Ground-state energy in the plane of matter with the Yukawa repulsion exp(−8r)/r

Identical classical particles lie in the plane at mean density 1, with the pair energy v(r) = exp(−8r)/r. Bound e₀, the infimum of the energy per particle e over all periodic configurations, with any cell and any number of particles in it.

Bounds are rounded outwards (lower ones down, upper ones up). Gaps come from the printed bounds.

The potential is a mixture of Gaussians, v = ∫ exp(−τr²) dμ with dμ = exp(−16/τ) dτ/√(πτ). Each is positive and has a positive transform, so it contributes at least the larger of 0 and [(π/τ) − 1]/2. So split v at τ = π into the narrow part s and the wide part w, with ŵ(k) = ∫₀^π (π/τ) exp(−π²k²/τ) dμ. Poisson summation gives
e = b + ½ Σ n s(r) + ½ Σ m ŵ(k),
where n is the mean number of partners at distance r, m ≥ 0 is the Bragg intensity at |k| > 0 (1 for each reciprocal vector of a lattice), and transforms use exp(−2πik·x). Both sums are nonnegative, as in Onsager's argument, so e₀ ≥ b = [ŵ(0) − w(0)]/2 ≈ (0.00111147 − 0.00095827)/2, which rounds down to 0.00007660.

Crystals, with both sums taken over all shells and their tails bounded:
crystal | first two r (n) | ½ Σ n s | first two k (m) | ½ Σ m ŵ | e, at most
triangular | 1.075 (6), 1.861 (6) | 0.0003864 | 1.075 (6), 1.861 (6) | 0.0000534 | 0.0005164
square | 1 (4), 1.414 (4) | 0.00054870 | 1 (4), 1.414 (4) | 0.00006303 | 0.0006884
kagome | 0.931 (4), 1.612 (4) | 0.00107250 | 0.62 (0.67), 1.075 (0.67) | 0.00011063 | 0.0012598
honeycomb | 0.877 (3), 1.52 (6) | 0.001354373 | 0.76 (1.5), 1.316 (6) | 0.000109630 | 0.0015407
Carried to more digits, the first has e ≤ 0.0005163591949.

The sums can't both be small. For any radial Schwartz function g, Σ n g(r) − Σ m ĝ(k) = ĝ(0) − g(0), so g ≤ s and ĝ ≥ −ŵ give Cohn and Kumar's bound e₀ ≥ b + [ĝ(0) − g(0)]/2. One shell, the same in r and k, satisfies this identity for every cubic in x = πr² times e⁻ˣ if 2x² − 9x + 6 = 0 and n = m = eˣ/(2x − 1). The larger root is x = 3.686, so r = 1.0832 and n = 6.260. A cubic can thus gain at most (6.260/2)(0.0001181 + 1.667×10⁻⁵), which rounds up to 0.000422. With x = πr² and y = πk², the transform takes x, x², x³ times e⁻ˣ to 1 − y, 2 − 4y + y², 6 − 18y + 9y² − y³ times e⁻ʸ. So
g = (0.002849 + 0.0006854x + 0.000635x² − 0.0001857x³) e⁻ˣ has
ĝ = (0.0036902 + 0.0001172y − 0.0010363y² + 0.0001857y³) e⁻ʸ.
Interval arithmetic proves both inequalities for this pair, which gains 0.0004206: e₀ ≥ 0.000497.

Optimized polynomials, verified in the same way. Gaps are relative to the upper bound. The shells (uncertified) are the first with a weight over 0.001 in the relaxed optimum, the cheapest n, m ≥ 0 that obey Poisson's formula to that degree. No configuration need have them.
degree | r (n) | k (m) | lower bound | gap | seconds
3 | 1.083 (6.26) | 1.083 (6.26) | 0.0004983 | 3.5% | 0.04
7 | 1.075 (6.03), 1.92 (9.31) | 1.075 (6.03), 1.92 (9.31) | 0.00051453 | 0.35% | 0.1
11 | 1.075 (6.01), 1.884 (7.32) | 1.075 (6.01), 1.884 (7.32) | 0.000515807 | 0.11% | 0.1
19 | 1.075 (6), 1.861 (6) | 1.075 (6), 1.861 (6) | 0.00051635803 | 0.00023% | 0.2
31 | 1.075 (6), 1.861 (6) | 1.075 (6), 1.861 (6) | 0.0005163591929 | 3.9×10⁻⁷% | 0.3
So 0.0005163591929 ≤ e₀ ≤ 0.0005163591949.

With the g of degree 31, Σ n (s − g) is at most twice the gap of 2.0×10⁻¹² in any configuration at least as good as the best crystal here. For r ≤ 0.85, s − g ≥ 0.00056, so a particle averages at most 7.2×10⁻⁹ partners there, where an ideal gas has 2.3. For r ≤ 0.95, s − g ≥ 9.5×10⁻⁵, so a particle averages at most 4.3×10⁻⁸ partners there, where an ideal gas has 2.8. For 1.25 ≤ r ≤ 1.55, s − g ≥ 1.1×10⁻⁵, so a particle averages at most 3.7×10⁻⁷ partners there, where an ideal gas has 2.6.